The low levels of LiH₈¹⁰⁺ as a centred octagon

Nucleus 1 (charge 3) is at (0,0,0); nuclei 2–9 (charge 1) are at height z = 0, 1.2 from the z axis, at azimuths 0°, 45°, …, 315°. They are held fixed. An electron in ℝ³, at distances r₁, …, r₉ from them, has H = −½Δ − 3/r₁ − 1/r₂ − … − 1/r₉ in atomic units. Which levels lie below −5.12, and in what order?

Bounds are rounded outwards (lower ones down, upper ones up). Gaps come from the printed bounds, as does the estimate's percentage error, which is rounded down.

The point group D₈h makes the sites within {2–9} equivalent. Its 14 symmetry sectors are named here by a function that belongs to each, about the centroid, (s) being the invariant one and φ the azimuth; (x,y), (xy), (xz), (xyz), (cos 3φ) and (z cos 3φ) are 2-fold. The second level of (s) is called 2(s). One s orbital on each of the 9 sites spans 2×(s), (x,y), (xy), (cos 3φ) and (cos 4φ), and the 27 p orbitals span (s), 3×(x,y), 2×(z), 2×(xy), (xz), (xyz), 2×(cos 3φ), (z cos 3φ), (cos 4φ), (sin 4φ), (z cos 4φ) and (sin 8φ).

Charge 3 alone has shells at −9/2, −9/8 and −1/2, and the others add −6.67 at its site. First-order perturbation theory within each shell is uncertified, and its states needn't resemble the true ones. Matched to each sector's levels by rank, it puts 1(s) near −11.14, 1(x,y) near −6.449, 1(z) near −5.621, 2(s) near −5.465 and 1(xy) near −3.247.

By Birman–Schwinger, the levels below −(3.2)²/2 are as many as the eigenvalues above 3.2 of Σ ZᵢPᵢₙ/n, where Zᵢ is site i's charge and Pᵢₙ projects on its shell n of Sturmians (hydrogen orbitals with exponent 3.2) in the inner product of −½Δ + 5.12. Past shell N, replacing 1/n by 0 can only lower that count, and by 1/(N+1) only raise it. The larger count is finite once 11/(N+1) < 3.2, from N = 3 on. Interval arithmetic gives these numbers of levels in each sector, and of states in all:
N | (s) | (x,y) | (z) | (xy) | others | states | time
2 | ≥1 | ≥0 | ≥0 | ≥0 | ≥0 | ≥1 | 10 ms
3 | 1–4 | 1–2 | 0–2 | 0–1 | 0–3 | 3–17 | 40 ms
4 | 1–3 | 1 | 1 | 0–1 | 0 | 4–8 | 40 ms
6 | 2 | 1 | 1 | 1 | 0 | 7 | 60 ms
So exactly 7 states, not counting spin, lie below −5.12.

Moving the exponent from 3.2 until a count changes encloses each level E.
level | N=4 (50 ms) | N=8 (90 ms) | N=16 (2.0 s) | functions | last gap/(−E)
1(s) | [−11.9, −9.9] | [−11.27, −11.05] | [−11.193, −11.159] | 536 | 0.3%
2(s) | [−7.62, −5.04] | [−6.98, −6.80] | [−6.918, −6.890] | 536 | 0.4%
1(x,y) | [−7.80, −6.38] | [−7.612, −7.583] | [−7.6037, −7.6004] | 922 | 0.04%
1(z) | [−6.51, −5.63] | [−6.394, −6.377] | [−6.39073, −6.38987] | 452 | 0.01%
1(xy) | [−6.26, −4.06] | [−5.856, −5.793] | [−5.8416, −5.8365] | 916 | 0.09%
Of 9 pairs of levels in different sectors, these columns order 4, 9 and 9. N = 16 proves 1(s) < 1(x,y) < 2(s) < 1(z) < 1(xy).

The first excitation, to 1(x,y), costs between 3.55 and 3.60. The first-order estimate wrongly puts 1(z) below 2(s). The estimate −3.247 for 1(xy) is at least 44% too high.

With all lengths times 2, N = 16 gives 1(s) in [−7.90, −7.74], 1(x,y) in [−4.6388, −4.6344], 2(s) in [−4.596, −4.558], 1(z) in [−4.1801, −4.1762] and 1(xy) in [−3.9589, −3.9508]. So these levels have the same order at both sizes.